Chiral Rabi model with a Kerr term: lowest level of a sector

A doublet (σz = ±1, σ₊ = σ₋† = |↑⟩⟨↓|) couples to untruncated oscillators a and b. In units of a's quantum,
H = a†a + 2b†b + σz + 0.1a†²a² + 0.2(aσ₊ + a†σ₋) + 0.2(b†σ₊ + bσ₋).
Enclose the lowest energy E among the states that H connects to |0,0,↓⟩ (no quanta in a, none in b).

Bounds and percentage ranges are rounded outwards (lower ends down, upper ends up). Gaps, misses and percentage errors come from the printed numbers.

aσ₊ annihilates |0,0,↓⟩, and b†σ₊ and a†σ₋ alternately generate |0,0,↓⟩, |0,1,↑⟩, |1,1,↓⟩, |1,2,↑⟩, |2,2,↓⟩, …. In this chain d(n) = ⟨n|H|n⟩ and β(n) = ⟨n−1|H|n⟩², counting sites from 0.
|j,j,↓⟩: d(2j) = j + 2j − 1 + 0.1j(j−1) = 0.1j² + 2.9j − 1, β(2j) = 0.04j.
|j,j+1,↑⟩: d(2j+1) = j + 2(j+1) + 1 + 0.1j(j−1) = 0.1j² + 2.9j + 3, β(2j+1) = 0.04(j+1).
Thus d = −1, 3, 2, 6, 5.2, 9.2, 8.6, 12.6, … and β = 0, 0.04, 0.04, 0.08, 0.08, 0.12, 0.12, 0.16, ….

For any weight q > 0, a link can lower the energy by at most qψ(n)² + (β/q)ψ(n−1)², by a completed square. So H ≥ diag R, with R(n) = d(n) − q(n) − β(n+1)/q(n+1) and q(0) = 0. The weights q(2j) = j and q(2j+1) = 3.2(j+1) give
R(2j) = 0.1j² + 2.9j − 1 − j − 0.0125 = 0.1j² + 1.9j − 1.0125,
R(2j+1) = 0.1j² + 2.9j + 3 − 3.2(j+1) − 0.04 = 0.1j² − 0.3j − 0.24.
So R = −1.0125, −0.24, 0.9875, −0.44, 3.1875, … and E ≥ R(0) = −1.0125.

Now keep sites 0 to 3 exact. For the tail, q(2j) = 2.5j and q(2j+1) = 2.5(j+1) give
R(2j) = 0.1j² + 2.9j − 1 − 2.5j − 0.016 = 0.1j² + 0.4j − 1.016,
R(2j+1) = 0.1j² + 2.9j + 3 − 2.5(j+1) − 0.016 = 0.1j² + 0.4j + 0.484.
Beyond site 3, R(n) ≥ R(4) = 0.184 ≥ x = −1.0102, so there the pivots of H − x, eliminated inwards by p(n) = d(n) − x − β(n+1)/p(n+1), are at least q(n). From q(4) = 5, rounding down:
p(3): 7.0102 − 0.08/5 → 6.9942
p(2): 3.0102 − 0.08/6.9942 → 2.9987
p(1): 4.0102 − 0.04/2.9987 → 3.9968
p(0): 0.0102 − 0.04/3.9968 → 0.0001
All are positive, so E ≥ −1.0102. The state ψ = (20, −1) has Σψ² = 401 and Σdψ² = −400 + 3 = −397, and the links subtract 2(20√0.04) ≥ 8, so ⟨H⟩ ≤ (−397 − 8)/401 ≤ −1.0099.

The coupling lowers the level by S = d(0) − E ≈ 0.0100. Each row is a separate certificate, whose pivots keep more digits than the worked ones.
last site kept | lower (pivots) | upper (chain cut there) | gap/S | time
1 | −1.010015 | −1.009975 | 0.0040 | 3 ms
2 | −1.01000839 | −1.01000820 | 1.9e-5 | 4 ms
3 | −1.0100083354 | −1.0100083350 | 4.0e-8 | 4 ms

The bound −1.0125 misses by 25% of S, of which 78% is ⟨R⟩ − R(0) and 22% the dropped squares. Uncertified, ⟨a†a⟩ ≈ 1.11e-5, ⟨b†b⟩ ≈ 0.00251 and ⟨σz⟩ ≈ −0.995.

Second-order perturbation theory about site 0 gives −1 − 0.04/4 ≈ −1.01000000000, which is too high by 0.083% of S. Fourth order adds (0.04/4²)(0.04/4 − 0.04/3) ≈ −0.00000833333, and the sum, −1.01000833333, is too high by 1.6e-5% to 2.1e-5% of S.

With the couplings scaled by λ, new round weights, and the miss and S taken from each row's upper bound:
λ | bound from the least R | E | its miss/S
0.25 | −1.001000 | [−1.000626, −1.000625] | 60%
0.5 | −1.003125 | [−1.002501, −1.002500] | 25%
1.5 | −1.03000 | [−1.02255, −1.02254] | 33%
2 | −1.05000 | [−1.04014, −1.04013] | 25%
3 | −1.1125 | [−1.0907, −1.0906] | 24%